Frustrating spins 1 on an 8-site fragment of the face-centred cubic lattice

All 8 sites have spin s = 1. H = Σ J Sᵢ·Sⱼ over 14 bonds:
J = 1 on 1–4, 2–4, 3–4, 3–6, 4–5, 4–7, 5–6, 6–7, 6–8
J = x on 1–2, 1–3, 2–5, 3–5, 4–6
As x rises from 0, bound the first point x* at which the ground state's total spin changes.

Bounds are rounded outwards (lower ones down, upper ones up), and the intercepts and slopes of the states' lines are rounded up. Percentages come from the printed bounds.

Write H = A + xB. For x ≤ 0, Lieb–Mattis applies to the sublattices {1,2,3,5,7,8} and {4,6}, of spins 6×1 = 6 and 2×1 = 2, so S = 4. Let E be the lowest energy with S = 4, and F that of the other 8 sectors. Certified diagonalization (<0.1 s) gives, at x = 0:
S | multiplets | energy ≥ | slope ⟨B⟩ ≤
0 | 91 | −7.517 | 0.980
1 | 232 | −8.467 | 1.938
2 | 280 | −9.387 | 3.321
3 | 238 | −10.193 | 4.160
4 | 154 | −10.913 | 4.822
5 | 76 | −7.288 | 4.680
6 | 28 | −2.773 | 4.692
7 | 7 | 2.627 | 4.792
The one sector left out has energy ≥ 8.999.

Split B into solvable pieces, with S(…) summing spins:
  S(1,5)·S(2,3) ≥ −2×(2 + 1) = −6
  S₄·S₆ ≥ −1×(1 + 1) = −2
So B ≥ −6 − 2 = −8. By Weyl, F ≥ −10.193 − 8x while E's state at x = 0 gives E ≤ −10.912 + 4.822x, so x* ≥ 0.719/12.822 ≥ 0.0560.

E and F are concave, so they lie above their chords and below their states' lines ⟨A⟩ + x⟨B⟩. The spin holds while one of E's lines is under F's chords, and has changed once one of F's lines is under E's chords. A coarse scan first finds the spin changed at x = 0.5, so start there.
x = 0.5: E ≥ −8.535 with line −10.867 + 4.665x, and F ≥ −9.328 (S = 2) with line −8.576 − 1.503x.
  −10.912 + 4.822x minus F's chord is −0.719 at 0 and 0.827 at 0.5, so x* ≥ 0.5×0.719/1.546 ≥ 0.23.
  −8.576 − 1.503x minus E's chord is 2.337 at 0 and −0.7925 at 0.5, so x* ≤ 0.5×2.337/3.1295 ≤ 0.38.
x = 0.3: E ≥ −9.477 with line −10.9 + 4.747x, and F ≥ −9.442 (S = 3) with line −9.845 + 1.349x.
  [0, 0.3] is safe: at worst, at 0.3, −9.475 < −9.442.
  −10.9 + 4.747x minus F's chord is −0.0339 at 0.3 and 0.8015 at 0.5, so x* ≥ 0.3 + 0.2×0.0339/0.8354 ≥ 0.3081.
  −9.845 + 1.349x minus E's chord is 0.0367 at 0.3 and −0.6355 at 0.5, so x* ≤ 0.3 + 0.2×0.0367/0.6722 ≤ 0.3110.
x = 0.312: E ≥ −9.4197 with line −10.8994 + 4.743x, and F ≥ −9.4254 (S = 3) with line −9.8407 + 1.3312x.
  −10.8994 + 4.743x minus F's chord is −0.0345 at 0.3 and 0.005816 at 0.312, so x* ≥ 0.3 + 0.012×0.0345/0.040316 ≥ 0.3102.
  −9.8407 + 1.3312x minus E's chord is 0.03566 at 0.3 and −0.0056656 at 0.312, so x* ≤ 0.3 + 0.012×0.03566/0.0413256 ≤ 0.3104.

So 0.3102 ≤ x* ≤ 0.3104. The width is 0.064% of the lower end, and Weyl's bound reached 18% of that end. To first order in x, S = 1 would cross at (−8.467 + 10.913)/(4.822 − 1.938) ≈ 0.848. Classical spins start to cant near 0.305. Further diagonalization finds a ground state with S = 3 at x = 0.311; S = 2 at x = 0.5; S = 1 at x = 1, 1.5, 2 and 3; S = 0 at x = 5 and 10.